Two proposed lower bounds for BHe⁶⁺ at R = 0.66

In atomic units and in the continuum, h = −∇²/2 − 5/r₁ − 2/r₂, with the centres fixed 0.66 apart. E is its lowest level.
Test these claims.
(a) The first atom has at least −25/2, and by Newton's theorem its cloud feels at most 2/0.66 from the other centre, so E ≥ −25/2 − 2/0.66.
(b) By Teller's theorem the total energy, with the repulsion 10/0.66, is at least that of the separated parts, so E ≥ −25/2 − 10/0.66.

Final and intermediate bounds are rounded outwards (lower ones down, upper ones up) unless marked otherwise, with their coefficients and those of P rounded in the safe direction. The gap comes from the printed bounds.

1. A bound that holds. Put ξ = (r₁ + r₂)/0.66, η = (r₂ − r₁)/0.66, x = (1 − η)/2 and ψ = (ξ + c)^σ·e^(βη − pξ)P(x), with σ = 4.62/(2p) − 1. Then hψ/ψ + 2p²/0.66² = (GP/P − f)/(2r₁r₂), where y = 1/(ξ + c),
f = σ[2pc + σ + 1 − 2(p(c² − 1) + cσ)y + (σ − 1)(c² − 1)y²] and GP = x(1 − x)(4(p² − β²)P + 4βP′ − P″) + (1 − 2x)((2β − 1.98)P − P′).
By Barta's inequality, P > 0 and GP ≥ P·max f prove that h is at least −2p²/R², with R the distance between the centres. P comes from the power series, and a polynomial is nonnegative on [0, 1] if its coefficients' running sums are.
At p = 1.86, σ = 4.62/3.72 − 1 ≈ 0.24194, and c = 0.9 gives f ≤ 1.111 + 0.066y + 0.035y² ≤ 1.156 for 0 < y ≤ 1/1.9.
With β = 1.1, P = 1 − 0.94x + 0.85x² − 0.13x³ + 0.32x⁴ has GP − 1.156P = 0.004 + 0.02224x + 0.047104x² − 0.021184x³ + 4.687248x⁴ − 1.72352x⁵ − 2.879488x⁶, with running sums 0.004, 0.02624, 0.073344, 0.05216, 4.739408, 3.015888, 0.1364.
So E ≥ −2·1.86²/0.66² = −1922/121 ≥ −15.885.

2. A trial state. Take e^(−1.74ξ)Y with Y = 1 + 1.3η + 1.3η² + 0.7η³. The volume element is (ξ² − η²)dξ dη. So for charges Z₁ and Z₂ and a decay rate w in ξ, ⟨h⟩ = 2⟨w²(ξ² − 1) + (1 − η²)Y′²/Y² − R(Z₁ + Z₂)ξ − R(Z₁ − Z₂)η⟩/(R²⟨ξ² − η²⟩), with separate averages over ξ and η. The weight e^(−3.48ξ) on ξ > 1 gives ⟨ξ⟩ = 112/87 and ⟨ξ²⟩ = 13169/7569. Also
Y² = 1 + 2.6η + 4.29η² + 4.78η³ + 3.51η⁴ + 1.82η⁵ + 0.49η⁶ and (1 − η²)Y′² = 1.69 + 6.76η + 10.53η² + 4.16η³ − 7.81η⁴ − 10.92η⁵ − 4.41η⁶.
The weight Y² has mean 3.202 on |η| < 1, and gives ⟨η⟩ = 3124/4803, ⟨η²⟩ ≈ 0.545661 and ⟨(1 − η²)Y′²/Y²⟩ = 1504/1601. So
⟨h⟩ ≈ 2(1.74²·0.73986 + 0.939413 − 4.62·1.28736 − 1.98·0.650427)/(0.66²(1.73986 − 0.545661)), and ⟨h⟩ ≤ −15.594.

3. The claims.
(a) comes to −15.531 (rounded down), and is false: the trial state lies at least 0.063 below it. Newton's theorem needs a spherical cloud, and the electron can move towards the other centre.
(b) comes to −27.651 (rounded up). That's true, as E ≥ −15.885, but the argument fails. Teller's theorem is about the Thomas–Fermi functional, not the Schrödinger equation.

Result: −15.885 ≤ E ≤ −15.594. The gap is 1.9% of the trial state's total binding, 15.594.